Proving the ground-state spin of a seven-site cluster with nine bonds as a hopping varies

The seven sites have one orbital each, and the nine bonds are 1–2–3–4–5–6, 2–5, 2–6, 2–7 and 4–6. The Hamiltonian is H = −t Σ hᵢⱼ + U Σ nᵢ↑nᵢ↓, where hᵢⱼ = Σσ (c†ᵢσ cⱼσ + h.c.) hops along a bond. Here t = 1 and U = 8, so energies are in units of t.

Let H(λ) be this Hamiltonian with the hopping on 4–5 and 4–6 multiplied by λ. E(S) is the finite model's lowest energy with seven electrons and total spin S. Which spin is lowest at each point of 0.8 ≤ λ ≤ 1.6?

Lower bounds are rounded down, intervals where the spin is proved are rounded inwards, and those that contain a crossing outwards. Percentages come from the printed intervals.

Values on a grid prove nothing in between, but each E is a minimum of functions linear in λ, and so is concave. It therefore lies above the chord through any two lower bounds, between their points, and below the straight line ⟨H(λ)⟩ of any one trial state, whose slope is that state's hopping energy on the scaled bonds per unit λ. The lower bounds below come from verified Cholesky factorizations (the numbers of multiplets are 784 for S = 1/2 and 392 for S = 3/2; 0.8 s in all), and the lines from the lowest state at each point, rounded upwards.

λ | E(1/2) ≥ | line above E(1/2) | E(3/2) ≥ | line above E(3/2) | other spins ≥
0.8 | −2.2158 | −1.9207 − 0.3688λ | −2.0478 | −1.4153 − 0.7905λ | −1.5040
1.08 | −2.3364 | −1.8061 − 0.4909λ | −2.3252 | −1.0492 − 1.1813λ | −1.5999
1.096 | −2.3443 | −1.7988 − 0.4976λ | −2.3443 | −1.0271 − 1.2016λ | −1.6085
1.2 | −2.3983 | −1.7494 − 0.5406λ | −2.4759 | −0.8831 − 1.3271λ | −1.6767
1.6 | −2.9217 | −0.101 − 1.7628λ | −3.0889 | −0.3454 − 1.7146λ | −2.1725

The lines above E(3/2) from λ = 1.2 and 1.6 meet at λ ≈ 1.3876, at a height of −2.7246. The nearest rival chord, under E(1/2), is at −2.6438 there and clears both ends too, so S = 3/2 on that whole interval. Between λ = 0.8 and 1.08, the chord under E(3/2) minus the line −1.9207 − 0.3688λ above E(1/2) goes from 0.16794 to −0.006196, which gives S = 1/2 from 0.8 up to 1.070. Between λ = 1.2 and 1.096, the chord under E(1/2) minus the line −0.8831 − 1.3271λ above E(3/2) goes from 0.07732 to −0.0066984, which gives S = 3/2 from 1.2 down to 1.105. The points were chosen one at a time, each near the middle of a long stretch that was still open. Using every interval's chords and the lines from its two ends, they decide this much:

point added | proved | share of the range left open
0.8 and 1.6 | S = 1/2 on (0.8, 0.98); S = 3/2 on (1.4, 1.6) | 53%
1.2 | S = 1/2 on (0.8, 1.053); S = 3/2 on (1.112, 1.6) | 7.4%
1.08 | S = 1/2 on (0.8, 1.0944); S = 3/2 on (1.0972, 1.6) | 0.35%
1.096 | S = 1/2 on (0.8, 1.0958); S = 3/2 on (1.0964, 1.6) | 0.075%

The doublet and the quartet cross somewhere in 1.0958 ≤ λ ≤ 1.0964. At λ = 1.096 their lines' slopes are −0.4976 and −1.2016, so raising λ favours the quartet.